Zero-point isotope shift between ⁹Be⁷²Ge and ⁹Be⁷⁴Ge

The ³Σ⁻ state of ⁹Be⁷²Ge, not rotating and with electron spin ignored, is modelled in cm⁻¹ on the whole line by

H = −5.388609 d²/dx² + V, V = 11630y² + 1000y³ − 1100y⁴ − 1400y⁵, y = 1 − e⁻ˣ < 1.

Here x = 1.6(r − 2.19) for a bond length r in Å, and the reduced mass 8.008659 u gives the kinetic coefficient K = 5.388609. V was fitted to CCSD(T)/def2-TZVPP energies from 1.86 to 2.75 Å (rms error 3 cm⁻¹ about its unrounded minimum) and made to keep a single well outside that range; the rounded numbers define H.

For ⁹Be⁷⁴Ge (reduced mass 8.032849 u) V is the same and K = 5.372382. With E(K) the lowest eigenvalue, bound Δ = E(5.388609) − E(5.372382), and the rms spread of r in ⁹Be⁷²Ge. All claims are about this model, not about experiment.

Bounds, including derived ones and any figure marked "at least", are rounded outwards (lower ones down, upper ones up). Percentages of Δ come from the printed bounds, and ⟨V⟩ is the printed upper bound less the kinetic energy.

Sturm's theorem gives V ≥ 10130y², a Morse curve, so at each K used below

E(K) ≥ √(10130K) − K/4.

This is 232.2 for ⁹Be⁷²Ge and 231.9 for ⁹Be⁷⁴Ge. The state exp(−px − be⁻ˣ) has kinetic energy Kp/2. For ⁹Be⁷²Ge, p = 45.86 and b = 46.3 give 123.5608 and ⟨V⟩ ≈ 125.1549, so E ≤ 248.7157, with energy variance 7.094. For ⁹Be⁷⁴Ge, p = 45.96 and b = 46.4 give 123.4573 and ⟨V⟩ ≈ 124.8861, so E ≤ 248.3434, with energy variance 7.251. From V ≥ 10100y², the next levels are at least 687.7 and 686.7. Temple's inequality subtracts 7.094/438.98 and 7.251/438.36, leaving the lower bounds 248.6995 and 248.3268.

Subtracting gives −17 ≤ Δ ≤ 17 with the Morse bound, which does not even fix the sign. But H is linear in K, so E(K) is concave, and the slope Δ/0.016227 lies between those of chords reaching a distance h further out on either side, to fictitious masses. Errors in E are then multiplied by 0.016227/h, while curvature costs more as h grows. With h = 3, the Morse formula gives E(8.388609) ≥ 289.4 and E(2.372382) ≥ 154.4, so

(289.4 − 248.7157)/3 ≤ Δ/0.016227 ≤ (248.3434 − 154.4)/3, or 0.22 ≤ Δ ≤ 0.51.

The table repeats this with three grades of bound on E, each also calculated at the fictitious masses. The last multiplies the trial state by a sextic in y (6 ms per mass), which gives [248.7113209, 248.7113214] and [248.3389881, 248.3389887] for the two real ones.

Δ from | Morse | Temple | Temple, 7 functions
subtraction | [−17, 17] | [0.356, 0.389] | [0.3723322, 0.3723333]
h = 3 | [0.22, 0.51] | [0.33, 0.45] | [0.33, 0.45]
h = 0.8 | [0.00, 0.70] | [0.358, 0.389] | [0.359, 0.388]
h = 0.2 | [−1.0, 1.7] | [0.367, 0.378] | [0.3686, 0.3762]
h = 0.05 | [−6, 6] | [0.365, 0.379] | [0.3711, 0.3735]
h = 0.01 | [−27, 28] | [0.344, 0.399] | [0.37187, 0.37280]

With the Morse bound, chords at h = 3 narrow the width from 9130% of Δ to 78%. With Temple's, chords at h = 0.2 narrow the width from 8.9% of Δ to 3.0%. With 7 functions, subtraction (0.00030% of Δ) beats the best chords (0.25%, at h = 0.01). The table's best ends give 0.3723322 ≤ Δ ≤ 0.3723333 cm⁻¹. The harmonic rule √11630·(√5.388609 − √5.372382) = 0.377213 is too high by at least 0.0048; less the Morse term 0.016227/4 it is 0.373156, too high by at least 0.00082.

The slope dE/dK is ⟨−d²/dx²⟩. Chords to K = 5.388609 ± 0.005, with 11 functions, put it between 22.9223 and 22.9332, so Heisenberg's inequality gives Var x ≥ 1/(4·22.9332). In the other direction, the sum rule Σₙ(Eₙ − E₀)|x₀ₙ|² = 5.388609 gives Var x ≤ 5.388609/(E₁ − E₀). From V ≥ 10100y², E₂ ≥ 1132, and Lehmann's method with 10 functions proves E₁ − E₀ ≥ 489.571. Dividing by the scale 1.6 Å⁻¹, the rms spread of r in ⁹Be⁷²Ge lies in [6.525, 6.558] pm. A grid solution has 6.542 pm, with 0.95% of the sum rule beyond n = 1 (both uncertified). The harmonic value 6.4839 pm is too low by at least 0.041 pm.

Gaps and ratios use the printed bounds unless stated. Intermediate decimals and uncertified values are each rounded from full precision, but the Morse term is subtracted from the harmonic rule as printed.